Moment bounds for a ligand-centred triangle of ions of spin 1, 1/2 and 1/2

The cluster has six orbitals and eight electrons, with model parameters in eV:
- ion A: orbitals d₁ and d₂ at ε = −9; U = 8, J = 1
- ions B and C: orbital d₁ at ε = −3; U = 8
- ligand L: orbitals x and y at ε = −6; U = 3, J = 0.6
Each atom has Σ εᵢnᵢ + U Σ nᵢ↑nᵢ↓, plus Kanamori's (U − 5J/2)nᵢnⱼ − 2J Sᵢ·Sⱼ + J(c†ᵢ↑c†ᵢ↓cⱼ↓cⱼ↑ + h.c.) for each pair of its orbitals. The hopping −t Σσ (c†ᵢσ cⱼσ + h.c.) has t = 1 for A(d₁)–L(x); t = −0.5 for B(d₁)–L(x) and C(d₁)–L(x); t = 0.87 for B(d₁)–L(y); t = −0.87 for C(d₁)–L(y).

E(S) is this finite model's lowest energy with total spin S, measured from −31 eV, the rounded minimum without hopping. Do high-degree operators on single atoms or bilinears between atoms give the better lower bound?

Bounds are rounded outwards (lower ones down, upper ones up). Gaps and percentages come from the printed numbers, and those marked ≤ are rounded up.

Writing n(s) for n electrons with spin s, the interacting atoms have these lowest energies at and near their fillings:
- A: 1(1/2) at −9; 2(0) at −11; 2(1) at −13; 3(1/2) at −8
- B and C: 0(0) at 0; 1(1/2) at −3; 2(0) at 2
- L: 2(0) at −9.6; 2(1) at −10.8; 3(1/2) at −12; 4(0) at −12

Without hopping, a lowest state has 2(1) on A, 1(1/2) on B, 1(1/2) on C and 4(0) on L, at −13 − 3 − 3 − 12. With it, numerical eigenvectors give E(0) ≤ −0.58044, E(1) ≤ −0.58103 and E(2) ≤ −0.56742. For certified lower bounds we minimize ⟨H⟩ over symmetric moments that make ⟨X†Y⟩ positive semidefinite for X and Y in one list for the whole cluster, in a state annihilated by Σnᵢ − 8, by the total Sᶻ − S and S⁺, and by operators that lead to an impossible sector. The list always has 1, c, c† and the bilinears within each atom.

One route adds the bilinears between atoms, which gives the D, Q and G conditions. The other makes each interacting atom's density matrix positive, and adds the spin-½ parts of its cubic operators c†cc and quintic ones c†c†ccc, with adjoints, in which just one orbital, a hopping one, appears an odd number of times. For example, with A's orbitals numbered in order, the commutator of c₁↑ with that atom's energy is −9c₁↑ + 8n₁↓c₁↑ + 5n₂↑c₁↑ + 6n₂↓c₁↑ − S⁻₂c₁↓ + c†₁↓c₂↓c₂↑. Spin dressing adds Sᶻc↑ + S⁻c↓, with an ion's spin and another atom's hopping electron.

constraints | moments for each S | seconds | E(0) ≥ | E(1) ≥ | E(2) ≥ | gap/|E(1)|
atomic density matrices | 88, 176, 176 | 0.4 | −0.905 | −0.844 | −0.5703 | 45%
those + cubic | 193, 386, 386 | 0.9 | −0.6154 | −0.6108 | −0.56746 | 5.1%
those + cubic + quintic | 353, 706, 706 | 3.1 | −0.6151 | −0.6102 | −0.56743 | 5.0%
DQG | 237, 578, 578 | 1.3 | −0.5817 | −0.58116 | −0.56743 | 0.022%
DQG + atomic density matrices | 244, 590, 590 | 3.1 | −0.5817 | −0.58115 | −0.56743 | 0.021%
both routes | 461, 1024, 1024 | 16 | −0.58115 | −0.58109 | −0.56743 | ≤0.02%
both + spin dressing | 713, 1575, 1575 | 47 | −0.58075 | −0.58109 | −0.56743 | ≤0.02%

For the triplet, which hopping takes down to −0.581 eV, DQG ends within 0.13 meV, while the atomic route leaves 29.17 meV. The trial states put the singlet 0.59 meV above the triplet, and the table proves at least 0.28 meV. These are some uncertified optimal moments for S = 1, each rounded on its own, where a hop is Σσ (c†c + h.c.).

mean of | first row | with cubic | DQG | last row | trial state, symmetrized
electrons in A(d₁) | 1.000 | 1.042 | 1.034 | 1.034 | 1.034
electrons in A(d₂) | 1.161 | 1.004 | 1.000 | 1.000 | 1.000
electrons in B(d₁) | 1.000 | 1.038 | 1.036 | 1.036 | 1.036
electrons in C(d₁) | 1.000 | 1.038 | 1.036 | 1.036 | 1.036
electrons in L(x) | 1.936 | 1.941 | 1.950 | 1.950 | 1.950
electrons in L(y) | 1.903 | 1.938 | 1.943 | 1.943 | 1.944
spin squared on A | 1.799 | 1.939 | 1.956 | 1.957 | 1.957
spin squared on B | 0.750 | 0.721 | 0.723 | 0.723 | 0.723
spin squared on C | 0.750 | 0.721 | 0.723 | 0.723 | 0.723
hop A(d₁)–L(x) | 0.491 | 0.400 | 0.365 | 0.365 | 0.364
hop B(d₁)–L(x) | −0.174 | −0.201 | −0.166 | −0.166 | −0.166
hop B(d₁)–L(y) | 0.565 | 0.361 | 0.341 | 0.341 | 0.341
hop C(d₁)–L(x) | −0.174 | −0.201 | −0.166 | −0.166 | −0.166
spin product of A and B | −0.132 | −0.270 | 0.000 | 0.0002 | 0.0004

Scaling every hopping changes the comparison as follows, leaving out S = 2 (within 1 meV throughout).

S | factor | E(S) ≤ | with cubic | gap | DQG | gap
0 | 0.25 | −0.037573 | −0.03774 | 0.44% | −0.037580 | ≤0.02%
0 | 0.5 | −0.14915 | −0.1517 | 1.7% | −0.14925 | 0.067%
0 | 2 | −2.1412 | −2.452 | 15% | −2.1536 | 0.58%
0 | 4 | −7.7755 | −8.708 | 12% | −7.879 | 1.3%
1 | 0.25 | −0.037576 | −0.03772 | 0.38% | −0.037577 | ≤0.01%
1 | 0.5 | −0.14919 | −0.1514 | 1.5% | −0.14921 | ≤0.02%
1 | 2 | −2.15047 | −2.406 | 12% | −2.15145 | 0.046%
1 | 4 | −7.2409 | −8.008 | 11% | −7.2424 | 0.021%